Two-dimensional CO¹³⁺ at a bond length of 0.08: a lower bound from the local energy, built term by term

An electron moves in the xz plane around two fixed nuclei on the z axis: A, of charge 8, at z = −0.04, and B, of charge 6, at z = 0.04. Its distances are a from A and b from B. E is the ground-state energy. In atomic units, without the constant Coulomb energy between A and B,
  H = −∇²/2 + V, with V = −8/a − 6/b.
A large variational calculation gives E ≈ −229.602 (computed), and the continuum starts at 0. The task is to prove a lower bound without a basis set.

The configurations are |a − b| ≤ 0.08 ≤ a + b. Let c = (a² + b² − 0.0064)/(2ab), the cosine of the angle between the directions to A and B. The lowest state is unique and has no nodes, so it is a function of a and b. With Δ = ∇²,
  |∇a|² = 1, |∇b|² = 1, ∇a·∇b = c, Δa = 1/a, Δb = 1/b.

The local energy of φ = exp(−S) is
  W = Hφ/φ = V + ΔS/2 − |∇S|²/2.
For any state ψ of this form, integration by parts gives ⟨ψ|H − W|ψ⟩ = ∫|∇ψ − ψ∇φ/φ|²/2 ≥ 0, so E ≥ inf W (Barta's inequality). Here S must be finite inside the region. It may have cusps, but no kink across a line, which would add a delta function to W. W is concave in the coefficients of S, so optimizing them is a convex problem with one constraint for each configuration, and only a few constraints are active. Adding a multiple of f to S changes W at the rate Δf/2 − ∇S·∇f. It can raise the best bound by at most its coefficient times the sum of these rates, weighted by the active constraints' Lagrange multipliers. Limits are for ε → 0⁺. Where W diverges, the constraint is that its leading coefficient is not negative, and the rates are those of that coefficient. The rates use the printed coefficients. Multipliers and optimized values are only computed. The multipliers add up to 1, apart from those where W diverges, and negligible ones are left out. “Proved” means that W ≥ the bound, with its denominators cleared, was verified rigorously for all configurations by Bernstein subdivision. Proved bounds are rounded down, and the gaps and their percentages come from the bounds and E as printed.

Start with S = αa + βb, for which
  W = (α − 16)/(2a) + (β − 12)/(2b) − α²/2 − β²/2 − αβc.
With β = 12 and α = 16, E ≥ −392 is proved, which leaves a gap of 160 to the computed E.
At the optimum, the active constraints are:
  (1) a = 0.05, b = 0.13 (on the axis, on the side of A): W = −α²/2 − αβ − β²/2 + 10α + 50β/13 − 2680/13, multiplier 1
  (2) a = 0.08 + ε, b = ε (at B): εW → β/2 − 6, multiplier 48
  (3) a = ε, b = 0.08 + ε (at A): εW → α/2 − 8, multiplier 36
Constraint (1) lies on a = b − 0.08, where
  W = (β − 12)/(2b) − (α + β)²/2 + 25(α − 16)/(2(25b − 2)).

Each new term comes from a scan of simple ones, with constants sized from the variational wave function. Every candidate in turn is added, with all the coefficients roughly optimized, and one is picked by how much of the gap it closes, with a penalty for a long Δf. The other candidates shown are sampled afterwards, favouring those that gain, but leaving out any that beat it or nearly tie. Pairs of the candidates shown are tried too, though some may be skipped. A pair is kept only if it looks clearly better than those tried that include the term picked and have no tiny coefficient. The search also tries dropping a term that it added earlier, or changing any constant in it. These tries are reported only when they are adopted.

Round 1. About 45 candidates are tried for a term γf, including these:
  f = ln(0.38 − a + b), Δf = −1/(a(0.38 − a + b)) + 1/(b(0.38 − a + b)) + 2(c − 1)/(0.38 − a + b)².
  f = (a − b)²/(0.01 + (a − b)²).
  f = b/(0.02 + a), Δf = 1/(b(0.02 + a)) − b/(a(0.02 + a)²) − 2c/(0.02 + a)² + 2b/(0.02 + a)³.
One more from the sample is left out, because its weighted sum of rates is unreliable.
With all the coefficients optimized again:
  f | rates at (1), (2), (3) | weighted sum | best γ | bound
  ln(0.38 − a + b) | −13, 1.7, −1.1 | 29 | 8.2 | −241
  (a − b)²/(0.01 + (a − b)²) | −37, −3.0, −3.0 | −290 | −0.49 | −277
  b/(0.02 + a) | 310, 5, −100 | −3100 | no gain (meaning under about 1% of what is left to gain)
Keep ln(0.38 − a + b), so that S = αa + βb + γ ln(0.38 − a + b).
With γ = 8, β = −13.3 and α = 33.6, E ≥ −241.9 is proved, which leaves a gap of 12.
At the optimum, the active constraints are:
  (1) a = 0.0792, b = 0.0293 (on the side of B): multiplier 0.77
  (2) a = 0.014, b = 0.094 (on the axis, on the side of A): multiplier 0.23

Round 2. About 45 candidates are tried for a term δf, including these:
  f = (a − b)²/(0.01 + (a − b)²).
  f = ab/(0.5 + a + b), Δf = a/(b(0.5 + a + b)) + b/(a(0.5 + a + b)) + 2c/(0.5 + a + b) − a(3 + 2c)/(0.5 + a + b)² − b(3 + 2c)/(0.5 + a + b)² + 4ab(1 + c)/(0.5 + a + b)³.
  f = b/(0.2 + a), Δf = 1/(b(0.2 + a)) − b/(a(0.2 + a)²) − 2c/(0.2 + a)² + 2b/(0.2 + a)³.
  f = ln(0.1 + a + b), Δf = 1/(a(0.1 + a + b)) + 1/(b(0.1 + a + b)) − 2(1 + c)/(0.1 + a + b)².
  f = ln(0.02 + ab), Δf = −4(2 − 625a² − 625b²)/(25ab(1 + 50ab)²).
With all the coefficients optimized again:
  f | rates at (1), (2) | weighted sum | best δ | bound
  (a − b)²/(0.01 + (a − b)²) | −38, −180 | −71 | −0.057 | −237.9
  ab/(0.5 + a + b) | 0.32, 3.1 | 0.96 | 4.5 | −237.3
  b/(0.2 + a) | 18, −110 | −11 | −0.49 | −236.7
  ln(0.1 + a + b) | −27, −44 | −31 | −0.15 | −236.8
  ln(0.02 + ab) | 9.4, 92 | 28 | 0.20 | −236.3
Keep ln(0.02 + ab), so that S = αa + βb + γ ln(0.38 − a + b) + δ ln(0.02 + ab).
With δ = 0.2, γ = 7.3, β = −11.87 and α = 31.1, E ≥ −236.7 is proved, which leaves a gap of 7.1.
At the optimum, the active constraints are:
  (1) a = 0.052, b = 0.132 (on the axis, on the side of A): multiplier 0.47
  (2) a = 0.069, b = 0.018 (on the side of B): multiplier 0.4
  (3) a = 0.011, b = 0.085 (on the side of A): multiplier 0.13

Round 3. About 45 candidates are tried for a term ηf, including these:
  f = (a − b)⁵, Δf = 5(a − b)⁴/a − 5(a − b)⁴/b + 40(1 − c)(a − b)³.
  f = ln(a + b), Δf = 4/(625ab(a + b)²).
  f = ln(0.01 + (a − b)²), Δf = 2(a − b)/(a(0.01 + (a − b)²)) − 2(a − b)/(b(0.01 + (a − b)²)) + 4(1 − c)/(0.01 + (a − b)²) + 8(a − b)²(c − 1)/(0.01 + (a − b)²)².
  f = ln(0.2 + a), Δf = 5/(a(1 + 5a)²).
  f = 1/(a² + b²), Δf = −8/(a² + b²)² + 8a²/(a² + b²)³ + 8b²/(a² + b²)³ + 16abc/(a² + b²)³.
With all the coefficients optimized again:
  f | rates at (1), (2), (3) | weighted sum | best η | bound
  (a − b)⁵ | 0.0012, 0.0035, 0.0011 | 0.0021 | 1100 | −235.4
  ln(a + b) | −210, 232, 55.3 | 1.3 | no gain
  ln(0.01 + (a − b)²) | −57, −0.30, −310 | −67 | −0.078 | −231.8
  ln(0.2 + a) | −51, 7.9, 120 | −5.2 | −0.066 | −236.1
  1/(a² + b²) | 25000, −14000, 56000 | 13000 | 0.000011 | −236.3
Keep ln(0.01 + (a − b)²), so that S = αa + βb + γ ln(0.38 − a + b) + δ ln(0.02 + ab) + η ln(0.01 + (a − b)²).
With η = −0.08, δ = 0.21, γ = 5.3, β = −7.01 and α = 25.92, E ≥ −231.9 is proved, which leaves a gap of 2.3.
At the optimum, the active constraints are:
  (1) a = 0.049, b = 0.129 (on the axis, on the side of A): multiplier 0.45
  (2) a = 0.04, b = 0.044 (on the side of A): multiplier 0.26
  (3) a = 0.0746, b = 0.0142 (on the side of B): multiplier 0.19
  (4) a = 0.01, b = 0.09 (on the axis, on the side of A): multiplier 0.1

Round 4. About 45 candidates are tried for a term ζf, including these:
  f = ln(a² + b²), Δf = 16/(625(a² + b²)²).
  f = (a − b)²/(0.01 + (a − b)²).
  f = ln(0.11 − a + b), Δf = −1/(a(0.11 − a + b)) + 1/(b(0.11 − a + b)) + 2(c − 1)/(0.11 − a + b)².
  f = ab/(0.5 + a + b).
One more from the sample is left out, because its weighted sum of rates is unreliable.
With all the coefficients optimized again:
  f | rates at (1), (2), (3), (4) | weighted sum | best ζ | bound
  ln(a² + b²) | −340, 950, 200, −300 | 100 | 0.0029 | −231.72
  (a − b)²/(0.01 + (a − b)²) | −38, 370, −180, −260 | 19 | 0.051 | −231.16
  ln(0.11 − a + b) | −33, −62, −12, −230 | −56 | −0.021 | −230.78
  ab/(0.5 + a + b) | −2.0, −0.12, 2.7, 5.4 | 0.12 | 3.4 | −231.64
Keep ln(0.11 − a + b), so that S = αa + βb + γ ln(0.38 − a + b) + δ ln(0.02 + ab) + η ln(0.01 + (a − b)²) + ζ ln(0.11 − a + b).
With ζ = −0.021, η = −0.058, δ = 0.21, γ = 6.05, β = −8.83 and α = 27.68, E ≥ −230.83 is proved, which leaves a gap of 1.2.
At the optimum, the active constraints are:
  (1) a = 0.13, b = 0.05 (on the axis, on the side of B): multiplier 0.29
  (2) a = 0.0133, b = 0.0826 (on the side of A): multiplier 0.24
  (3) a = 0.039, b = 0.047 (on the side of A): multiplier 0.22
  (4) a = 0.0744, b = 0.0176 (on the side of B): multiplier 0.13
  (5) a = 0.05, b = 0.13 (on the axis, on the side of A): multiplier 0.12

Round 5. About 40 candidates are tried for a term κf, including these:
  f = ln(0.1 + a + b).
  f = 1/(a² + b²).
  f = ln(a + b).
  f = (a − b)⁵.
  f = b²/(0.02 + b²), Δf = 4/(0.02 + b²) − 12b²/(0.02 + b²)² + 8b⁴/(0.02 + b²)³.
  f = a², Δf = 4. It makes ε²W → −2κ² at a = 1/ε + 0.08, b = 1/ε, so κ = 0.
  f = ln(0.05 + a² + b²), Δf = 4256/(25(1 + 20a² + 20b²)²).
With all the coefficients optimized again:
  f | rates at (1), (2), (3), (4), (5) | weighted sum | best κ | bound
  ln(0.1 + a + b) | −120, 61, 90, 80, −120 | −4.4 | −0.16 | −230.17
  1/(a² + b²) | 27000, 44000, −180000, 27000, 27000 | −14000 | no gain
  ln(a + b) | −210, 54, 170, 120, −210 | −20 | −0.014 | −230.60
  (a − b)⁵ | −0.0013, −0.0022, −0.000018, 0.0034, 0.0013 | −0.00031 | −190 | −230.75
  b²/(0.02 + b²) | −19, −11, 74, 79, −75 | 9.4 | 0.0056 | −230.73
  ln(0.05 + a² + b²) | −61, 33, 67, 45, −61 | 3.5 | 0.14 | −230.47
Keep ln(0.1 + a + b), so that S = αa + βb + γ ln(0.38 − a + b) + δ ln(0.02 + ab) + η ln(0.01 + (a − b)²) + ζ ln(0.11 − a + b) + κ ln(0.1 + a + b).
With κ = −0.155, ζ = −0.036, η = −0.047, δ = 0.012, γ = 7.222, β = −10.514 and α = 31.875, E ≥ −230.19 is proved, which leaves a gap of 0.59.
At the optimum, the active constraints are:
  (1) a = 0.167, b = 0.087 (on the axis, on the side of B): multiplier 0.3
  (2) a = 0.0673, b = 0.0265 (on the side of B): multiplier 0.23
  (3) a = 0.0484, b = 0.0443 (on the side of B): multiplier 0.23
  (4) a = 0.0116, b = 0.0863 (on the side of A): multiplier 0.21
  (5) a = 0.09, b = 0.01 (on the axis, on the side of B): multiplier 0.03

Round 6. About 35 candidates are tried for a term νf, including these:
  f = ab/(0.05 + a + b), Δf = a/(b(0.05 + a + b)) + b/(a(0.05 + a + b)) + 2c/(0.05 + a + b) − a(3 + 2c)/(0.05 + a + b)² − b(3 + 2c)/(0.05 + a + b)² + 4ab(1 + c)/(0.05 + a + b)³.
  f = ln(1/200 + ab), Δf = −16(2 − 625a² − 625b²)/(25ab(1 + 200ab)²).
  f = a/(0.03 + b), Δf = 1/(a(0.03 + b)) − a/(b(0.03 + b)²) − 2c/(0.03 + b)² + 2a/(0.03 + b)³.
  f = 1/(a² + b²).
  f = ab, Δf = a/b + b/a + 2c. It makes ε²W → −2ν² at a = 1/ε + 0.08, b = 1/ε, so ν = 0.
  f = ln(0.13 + a − b), Δf = 1/(a(0.13 + a − b)) − 1/(b(0.13 + a − b)) + 2(c − 1)/(0.13 + a − b)².
  f = (a − b)³, Δf = −3a²/b + 21a + 3b²/a − 21b − 12ac + 12bc.
With all the coefficients optimized again:
  f | rates at (1), (2), (3), (4), (5) | weighted sum | best ν | bound
  ab/(0.05 + a + b) | −8.2, 0.25, −2.4, 11, 15 | −0.19 | no gain
  ln(1/200 + ab) | −240, 32, −13, 320, 460 | 13 | 0.0015 | −230.16
  a/(0.03 + b) | 62, 230, 150, 180, −1300 | 100 | 0.000070 | −230.16
  1/(a² + b²) | 11000, 13000, −53000, 58000, 72000 | 8400 | no gain
  ln(0.13 + a − b) | −13, −110, −140, 450, −210 | 27 | 0.0073 | −230.09
  (a − b)³ | −0.053, 0.27, 0.036, 0.36, −0.85 | 0.10 | 3.9 | −229.98
Keep (a − b)³, so that S = αa + βb + γ ln(0.38 − a + b) + δ ln(0.02 + ab) + η ln(0.01 + (a − b)²) + ζ ln(0.11 − a + b) + κ ln(0.1 + a + b) + ν(a − b)³.
With ν = 4, κ = −0.16, ζ = −0.023, η = −0.0555, δ = 0.005, γ = 6.81, β = −9.523 and α = 30.957, E ≥ −230.01 is proved, which leaves a gap of 0.41.

In all, S = 30.957a − 9.523b + 6.81 ln(0.38 − a + b) + 0.005 ln(0.02 + ab) − 0.0555 ln(0.01 + (a − b)²) − 0.023 ln(0.11 − a + b) − 0.16 ln(0.1 + a + b) + 4(a − b)³
gives E ≥ −230.01. The gap is 0.25% of the first one, and 0.18% of the binding energy. Optimized, all the terms give −229.98, and leaving out one that was added earlier would give:
  without ln(0.38 − a + b): −235.6
  without ln(0.02 + ab): −230.10
  without ln(0.01 + (a − b)²): −231.7
  without ln(0.11 − a + b): −230.45
  without ln(0.1 + a + b): −230.78